Casimir bounds for a Heisenberg magnet on an infinite decorated chain of three sites per cell

Site i has spin sᵢ and spin vector Sᵢ (ħ = 1). H is the sum of h over all shifts of the site numbers by multiples of 3. Enclose the ground-state energy per cell, e₀, for
  (a) h = S₁·S₂ + 2S₁·S₃ + 2S₂·S₃ + S₃·S₆, with spin 1/2 on sites 1 and 2; 5/2 on site 3
  (b) h = S₁·S₂ + S₁·S₃ + S₂·S₃ + 2S₃·S₆, with all spins 1/2

(a) Giving each term its own lowest eigenvalue, e₀ ≥ −33/2. Larger blocks can do better, and the addition of angular momenta solves some of them. Translates of a term count as the same term.

If the spins of two groups of sites add up to p ≥ q, the scalar product of their spin vectors is at least −q(p + 1). Allowing stars (a site with some of its neighbours), write h as the sum of the left sides in
  (1/2)S₁·(S₂ + S₃) ≥ −(1/2)·(1/2)·4 = −1
  (1/2)S₂·(S₁ + S₃) ≥ −1
  S₃·(S₁ + S₂) ≥ −1·(7/2) = −7/2
  (1/2)S₆·(S₃ + S₄ + S₅ + S₉) ≥ −(1/2)·(5/2)·7 = −35/4
The shared terms add up: 1/2 + 1/2 = 1 for S₁·S₂; 1/2 + 1 + 1/2 = 2 for S₁·S₃, S₂·S₃; (1/2)·2 = 1 for S₃·S₆. So e₀ ≥ −57/4 = −14.25.

Over all pairs of a group with total spin S, Σ Sᵢ·Sⱼ = [S(S+1) − Σ sᵢ(sᵢ+1)]/2. Allowing fully connected groups, write h as the sum of the left sides in
  (1/2)S₃·(S₁ + S₂) ≥ −(1/2)·1·(7/2) = −7/4
  (1/2)S₆·(S₃ + S₄ + S₅ + S₉) ≥ −35/4
  S₁·S₂ + S₁·S₃ + S₂·S₃ ≥ (15/4 − 2·(3/4) − 35/4)/2 = −13/4
Here 1/2 + 1/2 + 1 = 2 for S₁·S₃, S₂·S₃; (1/2)·2 = 1 for S₃·S₆. So e₀ ≥ −55/4 = −13.75.

For an upper bound, take the state, repeated every six sites, with
  S₃ and S₁ + S₂ (spin 1) coupled to spin 3/2 down, with scalar product −7/2 and ⟨S₁ᶻ⟩ = ⟨S₂ᶻ⟩ = 3/10, ⟨S₃ᶻ⟩ = −21/10
  S₆ and S₄ + S₅ (spin 1) coupled to spin 3/2 up, with scalar product −7/2 and ⟨S₄ᶻ⟩ = ⟨S₅ᶻ⟩ = −3/10, ⟨S₆ᶻ⟩ = 21/10
In a group of sites at its largest spin p, Sᵢ acts as sᵢ/p times the group's spin, and an inner bond gives sᵢsⱼ. The moments follow from a rule: if spins p and q are coupled to total spin S with Sᶻ = S, the first has the mean z component [S(S+1) + p(p+1) − q(q+1)]/(2S + 2). A bond between separate factors of the state gives ⟨Sᵢᶻ⟩⟨Sⱼᶻ⟩. Two cells give e₀ ≤ [1/4 + 2·(−7/4) + 2·(−7/4) + (−21/10)·(21/10) + 1/4 + 2·(−7/4) + 2·(−7/4) + (21/10)·(−21/10)]/2 = −11.16.

Hence −13.75 ≤ e₀ ≤ −11.16, a gap of 23% of the trial energy's depth below the spectrum's mean (at 0). A ring of 9 sites, which the trial state does not fit, gives −10.338 (uncertified).

(b) Term by term, e₀ ≥ −15/4.

Allowing stars, write h as the sum of the left sides in
  S₁·S₂ ≥ −(1/2)·(3/2) = −3/4
  S₆·(S₃ + S₄ + S₅ + S₉) ≥ −(1/2)·3 = −3/2
Here 1·2 = 2 for S₃·S₆. So e₀ ≥ −9/4 = −2.25.

Allowing fully connected groups, write h as the sum of the left sides in
  S₆·(S₃ + S₉) ≥ −(1/2)·2 = −1
  S₁·S₂ + S₁·S₃ + S₂·S₃ ≥ (3/4 − 3·(3/4))/2 = −3/4
Here 1·2 = 2 for S₃·S₆. So e₀ ≥ −7/4 = −1.75.

For an upper bound, take the state, repeated every six sites, with
  the singlets S₁·S₂ = S₄·S₅ = S₆·S₉ = −3/4
Two cells give e₀ ≤ [−3/4 − 3/4 + 2·(−3/4)]/2 = −3/2 = −1.5.

Hence −1.75 ≤ e₀ ≤ −1.5, a gap of 17% of the trial energy's depth below the spectrum's mean (at 0). A ring of 12 sites gives −1.750 (uncertified).